A ground-state mean from energy bounds: the transverse-field Ising model on an infinite chain of linked squares

Each site has a spin ½ with Pauli matrices X, Y, Z, and a string is a product of these. H is the sum of h over all shifts of the site numbers by multiples of 4. Its ground-state energy is e₀ for each copy of h. Enclose ⟨O⟩ in any ground state that those shifts leave unchanged, for
  (a) h = Z₁Z₂ + Z₁Z₃ + Z₂Z₄ + Z₃Z₄ + Z₄Z₅ − X₁ − 5X₂ − 5X₃ − X₄
    O = −Z₁Z₂ − Z₁Z₃ − Z₂Z₄ − Z₃Z₄ − Z₄Z₅
  (b) h = −4Z₁Z₂ − 4Z₁Z₃ − 4Z₂Z₄ − 4Z₃Z₄ − 3Z₄Z₅ − X₁ − X₂ − X₃ − 3X₄
    O = X₁ + X₂ + X₃ + X₄
  (c) h = 4Z₁Z₂ + 4Z₁Z₃ + 3Z₂Z₄ + 3Z₃Z₄ + 2Z₄Z₅ − X₁ − X₂ − X₃ − X₄
    O = X₁ + X₂ + X₃ + X₄

Bounds are rounded outwards (lower ones down, upper ones up). Percentages come from the rounded numbers as printed.

(a) For an upper bound, take these blocks side by side (unnormalized, with Z = 1 on ↑), repeated every four sites:
  |↑⟩ + |↓⟩ on site 2, with ⟨X₂⟩ = 1, ⟨Z₂⟩ = 0
  3|↑↑↑⟩ + 5|↑↑↓⟩ + 6|↑↓↑⟩ + 4|↑↓↓⟩ + 4|↓↑↑⟩ + 6|↓↑↓⟩ + 5|↓↓↑⟩ + 3|↓↓↓⟩ on sites 3, 4 and 5, with ⟨X₃⟩ = 42/43, ⟨Z₃⟩ = ⟨Z₄⟩ = ⟨Z₅⟩ = 0, ⟨X₄⟩ = 38/43, ⟨X₅⟩ = 39/43, ⟨Z₃Z₄⟩ = −9/43, ⟨Z₄Z₅⟩ = −18/43
A term's mean is the product of its parts' means in the blocks. This gives ⟨h⟩ = −9/43 − 18/43 − 39/43 − 5 − 5·(42/43) − 38/43 = −529/43 ≤ −12.3023.

From here on, consider only states that H's shifts leave unchanged, so that a string and its shifts have the same mean. If K = h + λO has ⟨K⟩ ≥ L in every such state, then in a ground state λ⟨O⟩ is at least L minus the trial energy.

For λ = 1, K = −X₁ − 5X₂ − 5X₃ − X₄. On any set of mutually anticommuting strings P, Σ⟨P⟩² ≤ 1, because the operator Σ⟨P⟩P has the mean Σ⟨P⟩² and squares to that same number. These inequalities can be added with weights. The weighted sets
  1 × {X₁}
  5 × {X₂}
  5 × {X₃}
  1 × {X₄}
add up to ⟨X₁⟩² + 5⟨X₂⟩² + 5⟨X₃⟩² + ⟨X₄⟩² ≤ 12. By Cauchy–Schwarz, with each squared coupling divided by its coefficient in that sum,
  ⟨K⟩² ≤ 12·(1 + 25/5 + 25/5 + 1) = 144,
so ⟨O⟩ ≥ (−√144 + 12.3023) ≥ 0.302.

For λ = −1, K = 2Z₁Z₂ + 2Z₁Z₃ + 2Z₂Z₄ + 2Z₃Z₄ + 2Z₄Z₅ − X₁ − 5X₂ − 5X₃ − X₄. The weighted sets
  2 × {Z₁Z₂, X₂}
  2 × {Z₁Z₃, X₃}
  2 × {Z₂Z₄, X₂}
  2 × {Z₃Z₄, X₃}
  1 × {Z₄Z₅, X₄}
  1 × {Z₄Z₅, X₅}
add up to 2⟨Z₁Z₂⟩² + 2⟨Z₁Z₃⟩² + 2⟨Z₂Z₄⟩² + 2⟨Z₃Z₄⟩² + 2⟨Z₄Z₅⟩² + ⟨X₁⟩² + 4⟨X₂⟩² + 4⟨X₃⟩² + ⟨X₄⟩² ≤ 10. By Cauchy–Schwarz,
  ⟨K⟩² ≤ 10·(4/2 + 4/2 + 4/2 + 4/2 + 4/2 + 1 + 25/4 + 25/4 + 1) = 245,
so ⟨O⟩ ≤ (√245 − 12.3023) ≤ 3.351.

Hence 0.302 ≤ ⟨O⟩ ≤ 3.351, which is 30% of [−5, 5]. Numerically (uncertified, on a ring of 12 sites) ⟨O⟩ ≈ 1.277.

(b) For an upper bound, take these blocks side by side, repeated every four sites:
  |↑↑⟩ on sites 1 and 3, with ⟨X₁⟩ = ⟨X₃⟩ = 0, ⟨Z₁⟩ = ⟨Z₃⟩ = ⟨Z₁Z₃⟩ = 1
  7|↑↑⟩ + |↑↓⟩ on sites 2 and 4, with ⟨X₂⟩ = 0, ⟨Z₂⟩ = 1, ⟨X₄⟩ = 7/25, ⟨Z₄⟩ = ⟨Z₂Z₄⟩ = 24/25
This gives ⟨h⟩ = −4 − 4 − 4·(24/25) − 4·(24/25) − 3·(24/25) − 3·(7/25) = −97/5 = −19.4.

For λ = 1, K = −4Z₁Z₂ − 4Z₁Z₃ − 4Z₂Z₄ − 4Z₃Z₄ − 3Z₄Z₅ − 2X₄. The weighted sets
  4 × {Z₁Z₂}
  4 × {Z₁Z₃}
  4 × {Z₂Z₄, X₄}
  4 × {Z₃Z₄, X₄}
  3 × {Z₄Z₅, X₄}
add up to 4⟨Z₁Z₂⟩² + 4⟨Z₁Z₃⟩² + 4⟨Z₂Z₄⟩² + 4⟨Z₃Z₄⟩² + 3⟨Z₄Z₅⟩² + 11⟨X₄⟩² ≤ 19. By Cauchy–Schwarz,
  ⟨K⟩² ≤ 19·(16/4 + 16/4 + 16/4 + 16/4 + 9/3 + 4/11) = 4047/11,
so ⟨O⟩ ≥ (−√(4047/11) + 19.4) ≥ 0.219.

For λ = −3/2, K = −4Z₁Z₂ − 4Z₁Z₃ − 4Z₂Z₄ − 4Z₃Z₄ − 3Z₄Z₅ − (5/2)X₁ − (5/2)X₂ − (5/2)X₃ − (9/2)X₄. The weighted sets
  4 × {Z₁Z₂, X₁}
  4 × {Z₁Z₃, X₃}
  4 × {Z₂Z₄, X₂}
  4 × {Z₃Z₄, X₄}
  3 × {Z₄Z₅, X₄}
add up to 4⟨Z₁Z₂⟩² + 4⟨Z₁Z₃⟩² + 4⟨Z₂Z₄⟩² + 4⟨Z₃Z₄⟩² + 3⟨Z₄Z₅⟩² + 4⟨X₁⟩² + 4⟨X₂⟩² + 4⟨X₃⟩² + 7⟨X₄⟩² ≤ 19. By Cauchy–Schwarz,
  ⟨K⟩² ≤ 19·(16/4 + 16/4 + 16/4 + 16/4 + 9/3 + (25/4)/4 + (25/4)/4 + (25/4)/4 + (81/4)/7) = 56563/112,
so ⟨O⟩ ≤ (√(56563/112) − 19.4)/(3/2) ≤ 2.049.

Hence 0.219 ≤ ⟨O⟩ ≤ 2.049, which is 23% of [−4, 4]. Numerically ⟨O⟩ ≈ 0.615.

(c) For an upper bound, take the uniform mixture with Z₁Z₂ = Z₁Z₃ = Z₃Z₄ = Z₄Z₅ = −1, repeated every four sites. Only products of the fixed strings have nonzero means, so ⟨Z₂Z₄⟩ = −1, ⟨X₁⟩ = ⟨X₂⟩ = ⟨X₃⟩ = ⟨X₄⟩ = 0. This gives ⟨h⟩ = 4·(−1) + 4·(−1) + 3·(−1) + 3·(−1) + 2·(−1) = −16.

For λ = 1, K = 4Z₁Z₂ + 4Z₁Z₃ + 3Z₂Z₄ + 3Z₃Z₄ + 2Z₄Z₅. The weighted sets
  4 × {Z₁Z₂}
  4 × {Z₁Z₃}
  3 × {Z₂Z₄}
  3 × {Z₃Z₄}
  2 × {Z₄Z₅}
add up to 4⟨Z₁Z₂⟩² + 4⟨Z₁Z₃⟩² + 3⟨Z₂Z₄⟩² + 3⟨Z₃Z₄⟩² + 2⟨Z₄Z₅⟩² ≤ 16. By Cauchy–Schwarz,
  ⟨K⟩² ≤ 16·(16/4 + 16/4 + 9/3 + 9/3 + 4/2) = 256,
so ⟨O⟩ ≥ (−√256 + 16) ≥ 0.000.

For λ = −1, K = 4Z₁Z₂ + 4Z₁Z₃ + 3Z₂Z₄ + 3Z₃Z₄ + 2Z₄Z₅ − 2X₁ − 2X₂ − 2X₃ − 2X₄. The weighted sets
  3 × {Z₁Z₂, X₁}
  1 × {Z₁Z₂, X₂}
  1 × {Z₁Z₃, X₁}
  3 × {Z₁Z₃, X₃}
  3 × {Z₂Z₄, X₂}
  1 × {Z₃Z₄, X₃}
  2 × {Z₃Z₄, X₄}
  2 × {Z₄Z₅, X₄}
add up to 4⟨Z₁Z₂⟩² + 4⟨Z₁Z₃⟩² + 3⟨Z₂Z₄⟩² + 3⟨Z₃Z₄⟩² + 2⟨Z₄Z₅⟩² + 4⟨X₁⟩² + 4⟨X₂⟩² + 4⟨X₃⟩² + 4⟨X₄⟩² ≤ 16. By Cauchy–Schwarz,
  ⟨K⟩² ≤ 16·(16/4 + 16/4 + 9/3 + 9/3 + 4/2 + 4/4 + 4/4 + 4/4 + 4/4) = 320,
so ⟨O⟩ ≤ (√320 − 16) ≤ 1.889.

Hence 0.000 ≤ ⟨O⟩ ≤ 1.889, which is 24% of [−4, 4]. Numerically ⟨O⟩ ≈ 0.604.